Testing a trial state with one node for a sech-type well in four-dimensional hyperbolic space

A particle in four-dimensional hyperbolic space of curvature −1 has H = −∇² + V with V = −60 sech⁴r (ħ²/2m = 1), where r is the distance from a fixed point. E₀ < E₁ < … are its levels among radial states. Here ∇²ψ = ψ″ + 3ψ′ coth r, with weight sinh³r. Put y = sech²r ∈ (0, 1], so that y′ = −2y tanh r, tanh²r = 1 − y and V = −60y². The state ψ = (y − 2/3)φ with φ = sech⁹r has as many nodes as the eigenfunction of E₁, and mean energy C. Prove or refute the claim E₁ ≤ C.

Bounds are rounded outwards (lower ones down, upper ones up), and C is rounded towards E₁. Gaps and percentages come from the rounded numbers as printed.

The variational principle covers the trial state only if it is orthogonal to the exact lowest state. Here ψ′/φ = (6 − 11y) tanh r. Averaging over the normalized φ², ⟨yⁿ⁺¹⟩/⟨yⁿ⟩ = (2n + 15)/(2n + 19), so ⟨y⟩ = 15/19, ⟨y²⟩ = 85/133, ⟨y³⟩ = 85/161 and ⟨y⁴⟩ = 51/115. Then
  norm = ⟨4/9 − 4y/3 + y²⟩ = 4/9 − 20/19 + 85/133 = 37/1197
  kinetic = ⟨36 − 168y + 253y² − 121y³⟩ = 36 − 2520/19 + 21505/133 − 10285/161 = 3604/3059
  potential = ⟨−80y²/3 + 80y³ − 60y⁴⟩ = −6800/399 + 6800/161 − 612/23 = −12988/9177
so C = (3604/3059 − 12988/9177)/(37/1197) = −6528/851 < −7.67.

Let ξ = P exp(−∫W dr) have one node. States that vanish at ξ's node form a subspace of codimension one, on which Barta's argument works on each side, so E₁ ≥ inf U with U = Hξ/ξ = V + div W − W² + (2WP′ − ∇²P)/P and div W = W′ + 3W coth r. W is chosen to cancel the pole, and primes mean d/dr. Take P = y − 3/4 and W = (67/20 + 21y/5) tanh r. Then
  2WP′ − ∇²P = −57y/5 + 13y²/5 + 84y³/5 = (76y/5 + 84y²/5)(y − 3/4)
  V + div W − W² = −469/400 − 3747y/400 − 369y²/10 + 441y³/25
  U = −469/400 + 2333y/400 − 201y²/10 + 441y³/25
  U + 6/5 = 11/400 + 2333y/400 − 201y²/10 + 441y³/25 = (441/25)y(y − 335/588)² + 11/400 + 523y/4900 ≥ 0
so E₁ ≥ −6/5 = −1.2. That exceeds C, so the claim is false.

A second Ritz value is always an upper bound. Take φ = sech⁵r and the orthogonal χ = (y − 7/11)φ. Matrix elements are taken as (g, Hh) = ∫(g′h′ + Vgh). Averaging over the normalized φ², ⟨yⁿ⁺¹⟩/⟨yⁿ⟩ = (2n + 7)/(2n + 11), so ⟨y⟩ = 7/11, ⟨y²⟩ = 63/143, ⟨y³⟩ = 21/65 and ⟨y⁴⟩ = 21/85. Then
  (φ, Hφ) = ⟨25 − 25y − 60y²⟩ = 25 − 175/11 − 3780/143 = −2480/143
  (φ, Hχ) = ⟨−175/11 + 560y/11 + 35y²/11 − 60y³⟩ = −175/11 + 3920/121 + 2205/1573 − 252/13 = −2352/1573
  (χ, Hχ) = ⟨1225/121 − 6615y/121 + 8379y²/121 + 301y³/11 − 60y⁴⟩ = 1225/121 − 46305/1331 + 527877/17303 + 6321/715 − 252/17 = −207088/1470755
  ‖χ‖² = ⟨49/121 − 14y/11 + y²⟩ = 49/121 − 98/121 + 63/143 = 56/1573
The Ritz values solve (E + 2480/143)(E + 3698/935) = 98784/1573, so E₀ ≤ −11767/1105 − √((81363/12155)² + 98784/1573) < −21.02 and E₁ ≤ −11767/1105 + √((81363/12155)² + 98784/1573) < −0.27.

So −1.20 ≤ E₁ ≤ −0.27, a gap of 4.5% of the spacing E₁ − E₀ (20.7). Numerically (uncertified) E₁ ≈ −0.622. On the same scale the lower bound misses it by 2.8%, and the upper by 1.7%.